Relaxation rate of a facilitated spin chain with additive rates

In equilibrium the sites of an infinite chain independently hold 0 or 1, with probabilities 1/4 and 3/4. Site i is redrawn at a rate equal to the number of the sets {i − 1}, {i + 1, i + 3} and {i + 2, i + 3} that hold only 1's. Bound the generator's gap Δ.

All bounds are rounded outwards (lower ones down, upper ones up). The percentage width comes from the printed bounds.

Minus the generator is H = Σhᵢ, where hᵢ = g(1 − average over site i), and the rate g depends on the context, which is written with a dot for that site. A site with 111 on its right is always mobile, so that string can spread to free any site, and only constants are invariant.

On 2 free sites (in parentheses) between fixed ones, the slowest blocks of H are
0(00,01,10,11)011 (and 2 more with this spectrum): [[3,−3,0,0], [−1,4,0,−3], [0,0,6,−6], [0,−1,−2,3]]/4, characteristic polynomial x(16x³ − 64x² + 75x − 24), eigenvalues 0, 0.523, 1.35, 2.13
0(00,01)101 (and 3 more with this spectrum): [[3,−3], [−1,1]]/4, eigenvalues 0, 1
0(01,10,11)010: [[3,0,−3], [0,3,−3], [−1,−1,2]]/4, eigenvalues 0, 3/4, 5/4
1(00,01,10,11)000 (and 2 more with this spectrum): [[3,0,−3,0], [0,3,0,−3], [−1,0,4,−3], [0,−1,−1,2]]/4, eigenvalues 0, 1/2, 1, 3/2
1(00,01,10,11)101: [[6,−3,−3,0], [−1,4,0,−3], [−1,0,7,−6], [0,−1,−2,3]]/4, eigenvalues 0, 1, 3/2, 5/2
1(00,01,10,11)110: [[6,0,−6,0], [0,9,0,−9], [−2,0,5,−3], [0,−3,−1,4]]/4, characteristic polynomial x(4x − 9)(4x² − 15x + 8), eigenvalues 0, (15 − √97)/8, 9/4, (15 + √97)/8

On 3 free sites, the slowest blocks of H are
1(000,001,010,011,100,101,110,111)000 (and 1 more with this spectrum): [[3,0,0,0,−3,0,0,0], [0,3,0,0,0,−3,0,0], [0,0,6,−3,0,0,−3,0], [0,0,−1,4,0,0,0,−3], [−1,0,0,0,4,0,−3,0], [0,−1,0,0,0,4,0,−3], [0,0,−1,0,−1,0,5,−3], [0,0,0,−1,0,−1,−1,3]]/4, characteristic polynomial x(2x − 1)(x − 1)²(2x − 3)²(4x² − 10x + 3), eigenvalues 0, (5 − √13)/4, 1/2, 1 (×2), 3/2 (×2), …
1(000,001,010,011,100,101,110,111)100: [[3,0,0,0,−3,0,0,0], [0,6,0,0,0,−6,0,0], [0,0,9,−3,0,0,−6,0], [0,0,−1,10,0,0,0,−9], [−1,0,0,0,4,0,−3,0], [0,−2,0,0,0,5,0,−3], [0,0,−2,0,−1,0,6,−3], [0,0,0,−3,0,−1,−1,5]]/4, eigenvalues 0, 0.358, 0.611, 1.05, 1.51, …

Upper bounds. A test function Σₓe^(ikx)uₓ gives Δ ≤ f/S, its Dirichlet form over its variance, per site. Below, [w] is 1 where the string w occurs and 0 elsewhere. For u = [000000] at k = 0, f sums probability × rate × |change|² over one direction of each move that contributes: 00000(1→0)011 27/262144 × 1/4 × 4; 00000(1→0)101 27/262144 × 1/4 × 1; 00000(1→0)111 81/262144 × 1/2 × 1; 10000(1→0)011 81/262144 × 1/4 × 1; 1(1→0)00000 9/16384 × 1/4 × 1. S is the Fourier sum of the covariances at all distances, and both come from unrounded values. The best few distinct bounds from each length of string, with k the best multiple of π/2 or π/3 for each u:
u | mean | covariance at distance 0, 1, … | k | S | f | Δ ≤
[0] | 1/4 | 3/16 | 0 | 3/16 | 45/128 | 15/8
[00] | 1/16 | 15/256, 3/256 | 0 | 21/256 | 261/2048 | 87/56
[01] | 3/16 | 39/256, −9/256 | π | 57/256 | 891/2048 | 297/152
[000] | 1/64 | 63/4096, 15/4096, 3/4096 | 0 | 99/4096 | 261/8192 | 29/22
[101] | 9/64 | 495/4096, −81/4096, 27/4096 | π | 711/4096 | 2835/8192 | 315/158
[0000] | 1/256 | 255/65536, 63/65536, 15/65536, 3/65536 | 0 | 417/65536 | 261/32768 | 174/139
[00000] | 1/1024 | 0.000976, 0.000243, 0.0000601, 0.0000143, … | 0 | 1695/1048576 | 261/131072 | 696/565
[000000] | 1/4096 | 0.000244, 0.0000610, 0.0000152, 3.76×10⁻⁶, … | 0 | 6813/16777216 | 261/524288 | 928/757
Optimizing u on 2, 3, 7, 9 sites (2, 4, 64, 256 parameters, 0.3 s) gives Δ ≤ 1.47, 1.21, 0.817, 0.757 at k = 0.

Lower bounds. Let εₘ be the least nonzero level of m consecutive terms with the worst fixed boundary. Terms more than 3 apart commute, so their products are ≥ 0, and ‖h‖ ≤ 3. Squaring the block and adding its translates, as Knabe did, then gives Δ ≥ (mεₘ − 3² × 3)/(m − 3), which no length below makes positive. More flexibly, a semidefinite program makes Σᵢⱼhᵢhⱼ/(m − |i − j|) − γΣhᵢ/m + Y⊗1 − 1⊗Y ≥ 0 on the block, where Y acts on the excited states of m − 1 terms, within each class of strings that they connect. Over all translates Y cancels and only distant products are missing, so H² ≥ γH and Δ ≥ γ.
m | largest matrix | εₘ ≥ | that boundary | unknowns in Y | γ | seconds
4 | 16 | 0.2642 | 0…011 | 364 | 0.109 | 0.1
5 | 32 | 0.2548 | 1…000 | 1832 | 0.177 | 2
6 | 64 | 0.2353 | 1…000 | 7752 | 0.177 | 85
7 | 128 | 0.2225 | 1…000 | – | not run | 0.09
8 | 256 | 0.2137 | 1…000 | – | not run | 0.4

What mattered at m = 5. Each version of that inequality is limited by a worst block state (uncertified), whose products at distance 0, 1, … add up to about the best γ, in units of its energy. With Y = 0 it has 58, 2, 3, 36, 1% of its energy on successive terms, whereas Y forces equal shares.
version | % of its energy in the leading contexts | products by distance | γ
Y = 0 | 0·111: 45, 1·111: 24, 0·011: 14, 0·101: 9, the rest: 8 | 1.998, −0.077, −0.151, −2.376, 0.008 | none
no products beyond distance 3 | 1·000: 95, 1·100: 3, 0·011: 1, the rest: 1 | 1.004, −0.850, 0.031, −0.010 | 0.174
full | 1·000: 97, 1·100: 3, the rest: <1 | 1.000, −0.858, 0.032, 0.002, 0.001 | 0.177

So 0.177 ≤ Δ ≤ 0.757, a width of 77% of the upper bound.